The quadrupole polarizability of a Coulomb well with a repulsive 1/r² core, in two dimensions

One particle moves in the 2D continuum with H = −½∇² + V and V = 9/(2r²) − 7/(2r). The positive function ψ = r³ exp(−r) solves Hψ = Eψ with E = −1/2, and so is the ground state. For W = r² cos 2φ, bound α = 2⟨Wψ|(H − E)⁻¹|Wψ⟩/⟨ψ|ψ⟩ from both sides, using only averages in ψ. Bounds are rounded outwards. Widths are taken from the printed bounds; other table entries, intermediate steps and diagnostics use unrounded values.

As an exception, percentages come from the printed numbers.

The density ψ² has ⟨r²⟩ = 18, ⟨r³⟩ = 90, ⟨r⁴⟩ = 495, ⟨r⁵⟩ = 2970 and ⟨r⁶⟩ = 19305. With u = rψ′/ψ, ⟨u²r²⟩ = 117, ⟨u²r³⟩ = 810 and ⟨u²r⁴⟩ = 5940, and by parts ⟨2urᵏ⟩ = −(k + 2)⟨rᵏ⟩. The angular factor Y = cos 2φ has mean square 1/2, and −r²∇²Y = 4Y.

For a trial response Fψ, the energy above E is ½⟨|∇F|²⟩, so Hylleraas's principle reads α ≥ ⟨4FW − |∇F|²⟩. With F = f(r)Y this is (1/2)⟨4fr² − f′² − 4f²/r²⟩. The best multiple of r² gives Kirkwood's α ≥ (1/2)×990²/144 = 27225/8 ≈ 3403. Adding r³ gives the matrix [144, 900; 900, 6435] and source v = (990, 5940), so f = 1265r²/144 − 11r³/36 and α ≥ (1/2)×(55055/8) = 55055/16 ≈ 3440.9.

From above, take any flow J that carries the induced charge, −∇·(ψ²J) = 2ψ²W. Then ⟨4FW − |∇F|²⟩ = ⟨|J|² − |J − ∇F|²⟩, so α ≤ ⟨|J|²⟩ (Thomson's principle), with no need for a gap. For J = aY r̂ + br∇Y, any a(r) fixes 4b = 2r³ + ra′ + (1 + 2u)a, and α ≤ (1/2)⟨a² + 4b²⟩. A purely angular flow gives α ≤ (1/2)⟨r⁶⟩ = 19305/2 ≈ 9653. For a = cr, the bound is (1/8)[77220 − 2×3960c + Bc²], with B = 4×117 − 8×18 = 324. At c = 110/9 it is α ≤ 7205/2 ≈ 3603. Two terms have B = [324, 1890; 1890, 12375] and the source 4v, so a = 253r/27 + 22r²/45 and α ≤ 21373/6 ≈ 3562.2.

With n terms on each side (powers 2, 3, 1, 4, … in f, and one lower in a):
n | ms | α ≥ | α ≤ | width/α
1 | 0.5 | 3400 | 3610 | 5.9%
2 | 2 | 3440 | 3570 | 3.7%
3 | 3 | 3542.6 | 3543.8 | 0.034%
4 | 5 | 3543.33 | 3543.73 | 0.011%
6 | 8 | 3543.629 | 3543.701 | 0.0020%
8 | 17 | 3543.677 | 3543.697 | 0.00056%
12 | 36 | 3543.6925 | 3543.6948 | 6.5×10⁻⁵%

Before rounding, the width is exactly ⟨|J − ∇F|²⟩. The flow accounts for 32% of it at n = 1 and 20% at n = 2. Kirkwood's value, 27225/8, is 4.0% too low. Read backwards with the last row, Unsöld's α ≤ 2⟨W²⟩/Δ limits the gap Δ from E to this channel's spectrum to at most 0.1397. The continuum is 1/2 above E, so the channel holds a bound state.